Ising model on the cubic lattice of linked octahedra, with J₁, J₂, J₃ and Y

The infinite cubic lattice of linked octahedra consists of the integer points (x, y, z) with exactly two coordinates divisible by 3, with metric R² = x² + y² + z². Each site has a spin σ = ±1, and H = Σ J σᵢσⱼ + Σ Y σᵢσⱼσₖσₗ, counting each pair once, with couplings labelled by symmetry class. Y acts on every image of the tetrahedron (−1,0,0), (1,0,0), (0,1,0), (0,0,1) (2 per site).

class | R² | example | pairs per site
1 | 1 | (1,0,0) to (2,0,0) | 1/2
2 | 2 | (1,0,0) to (0,1,0) | 2
3 | 4 | (−1,0,0) to (1,0,0) | 1/2

Bound the ground-state energy per site, E₀, for (J₁, J₂, J₃, Y) = (4, 1, 1, 1), (−3, 1, −1, −1) and (3, 2, 1, −1).

With spatial averages C = ⟨σᵢσⱼ⟩ and U = ⟨σᵢσⱼσₖσₗ⟩, the energy per site is E = (1/2)J₁C₁ + 2J₂C₂ + (1/2)J₃C₃ + 2YU. An inequality that holds in every state of a small cluster can be averaged over all the cluster's symmetry images. That makes it a linear constraint on these moments in any configuration, periodic or not. Below, a, b, c, … are the values on a cluster's sites, in order, and brackets give the classes of their pairs. Each step adds a constraint that the last optimum violates, and minimizes E again. The steps were picked from a wider search, with the final certificate known.

For (4, 1, 1, 1), E = 2C₁ + 2C₂ + (1/2)C₃ + 2U. Term by term, E ≥ −13/2 at the moments (C₁, C₂, C₃, U) = (−1, −1, −1, −1).
On the equilateral triangle a (1,0,0), b (0,1,0), c (0,0,1) [all pairs in class 2], ⟨(a+b+c)²⟩ = 3 + 6C₂ ≥ 1, as the sum is odd, so L₁ = 1 + 3C₂ ≥ 0. It was −2 at the last optimum; now linear programming gives E ≥ −31/6 at (−1, −1/3, −1, −1).
On the right triangle a (−1,0,0), b (1,0,0), c (0,1,0) [ac, bc in class 2; ab in 3], (a+b+c)² ≥ 1 gives L₂ = 1 + 2C₂ + C₃ ≥ 0. It was −2/3; now E ≥ −29/6 at (−1, −1/3, −1/3, −1).
On the tetrahedron a (−1,0,0), b (1,0,0), c (0,1,0), d (0,0,1) [ac, ad, bc, bd, cd in 2; ab in 3; abcd in U], ⟨(1−a)(1−b)(1−c)(1−d) + (1+a)(1+b)(1+c)(1+d)⟩ = 2 + 10C₂ + 2C₃ + 2U, so L₃ = 1 + 5C₂ + C₃ + U ≥ 0. It was −2; now E ≥ −41/10 at (−1, 1/5, −1, −1).
On the sites of L₃, ⟨(1−a)(1−b)(1+c)(1+d) + (1+a)(1+b)(1−c)(1−d)⟩ = 2 − 6C₂ + 2C₃ + 2U, so L₄ = 1 − 3C₂ + C₃ + U ≥ 0. It was −8/5; now E ≥ −4 at (−1, 0, 0, −1).
On a (0,−1,0), b (−1,0,0), c (1,0,0), d (0,1,0), e (0,0,1), add these lines, whose means follow the arrows:
  2(ab + ac + bd + cd) + ae + be + ce + de → 12C₂
  2(ad + bc) → 4C₃
  3(abce + abde + acde + bcde) → 12U
Over 2⁵ states the least sum is −4, so L₅ = 1 + 3C₂ + C₃ + 3U ≥ 0. It was −2; now E ≥ −17/6 at (−1, −1/3, 1, −1/3).
The certificate is E + 17/6 = (2/3)L₅ + 2(1 + C₁) + (1/6)(1 − C₃), in which no term is negative. From above, a search of periodic cells suggests σ = −1 only where x + 3y + z ≡ 0, 1, 5 mod 6 (12-site cell). Per cell 6 of 6, 16 of 24 and 0 of 6 pairs are antiparallel, which matches the optimum, so E₀ = −17/6.
Relative to the ordering energy (a uniformly random configuration’s energy minus this one’s), 17/6, the gap went 129%, 82%, 71%, 45%, 41%, 0, and dropping one constraint reopens it to 41% (L₅). For general couplings the multipliers are (J₂ − Y)/2 on L₃, (5Y − J₂)/6 on L₅, J₁/2 on (1 + C₁) and (2J₂ − 3J₃ + 2Y)/6 on (1 − C₃). Varying Y alone, the proof holds for 1/2 ≤ Y ≤ 1. Below 1/2 the structure is beaten by σ = −1 only where x + y − z ≡ 2 mod 3 (6-site cell), with moments (−1, 0, −1, 0).

For (−3, 1, −1, −1), E = −(3/2)C₁ + 2C₂ − (1/2)C₃ − 2U. With L₁ to L₅, E ≥ −14/3 at (1, −1/3, 1, 1).
On the tetrahedron a (−1,0,0), b (1,0,0), c (0,1,0), d (0,0,1), add:
  cd → C₂
  −ab → −C₃
  −abcd → −U
Over 2⁴ states the least sum is −1, so L₆ = 1 + C₂ − C₃ − U ≥ 0. It was −4/3; now E ≥ −4 at (1, −1/3, −1/3, 1).
On a (0,−1,0), b (−1,0,0), c (1,0,0), d (0,1,0), e (0,0,1) [ab, ac, ae, bd, be, cd, ce, de in 2; ad, bc in 3], ⟨(a+b+c+d+e)²⟩ = 5 + 16C₂ + 4C₃ ≥ 1, so L₇ = 1 + 4C₂ + C₃ ≥ 0. It was −2/3; now E ≥ −19/5 at (1, −1/5, −1/5, 1).
On the sites of L₅, add:
  2(ab + ac + bd + cd) − (ae + be + ce + de) → 4C₂
  2(ad + bc) → 4C₃
  −3(abce + abde + acde + bcde) → −12U
Over 2⁵ states the least sum is −4, so L₈ = 1 + C₂ + C₃ − 3U ≥ 0. It was −12/5; now E ≥ −3 at (1, −1/3, 1/3, 1/3).
The certificate is E + 3 = (1/4)L₁ + (7/8)L₆ + (3/8)L₈ + (3/2)(1 − C₁). Take σ = −1 only at (0,0,−1), (0,1,0), (0,2,0), (0,0,1), (0,0,2), (0,0,4), with periods (3,3,0), (3,0,3), (0,3,3) (12-site cell). Per cell 0 of 6, 16 of 24 and 2 of 6 pairs are antiparallel, which matches the optimum, so E₀ = −3.
Relative to the ordering energy, 3, the gap went 56%, 33%, 27%, 0, and dropping one constraint reopens it to 26% (L₆) or 27% (L₈). Dropping just L₁ costs nothing. As U = 1/3 + (1/6)L₁ − (1/4)L₆ − (1/4)L₈, any configuration within ε of E₀ has 1/3 − (2/3)ε ≤ U ≤ 1/3 + (2/3)ε.

For (3, 2, 1, −1), E = (3/2)C₁ + 4C₂ + (1/2)C₃ − 2U. With L₁ to L₈, E ≥ −10/3 at (−1, −1/3, 1/3, 1/3).
The certificate is E + 10/3 = (2/3)L₆ + (13/18)L₇ + (4/9)L₈ + (3/2)(1 + C₁). Take σ = −1 only at (0,0,−1), (0,−1,0), (2,0,0), (0,1,0), (0,0,2), (1,0,3), with periods (3,3,0), (3,0,3), (0,3,3) (12-site cell). Per cell 6 of 6, 16 of 24 and 2 of 6 pairs are antiparallel, which matches the optimum, so E₀ = −10/3.
Relative to the ordering energy, 10/3, dropping one constraint reopens the gap to 3.3% (L₆) or 32% (L₈). Dropping just L₇ costs nothing. The simpler choice of σ = −1 only where x + y − z ≡ 2 mod 3 (6-site cell) has moments (−1, 0, −1, 0), so the certificate's nonzero term is L₆ = 2, and it lies (2/3)·2 = 4/3 above the lower bound.

The searches whose results were kept took 0.1 s, with candidate clusters and inequalities already listed.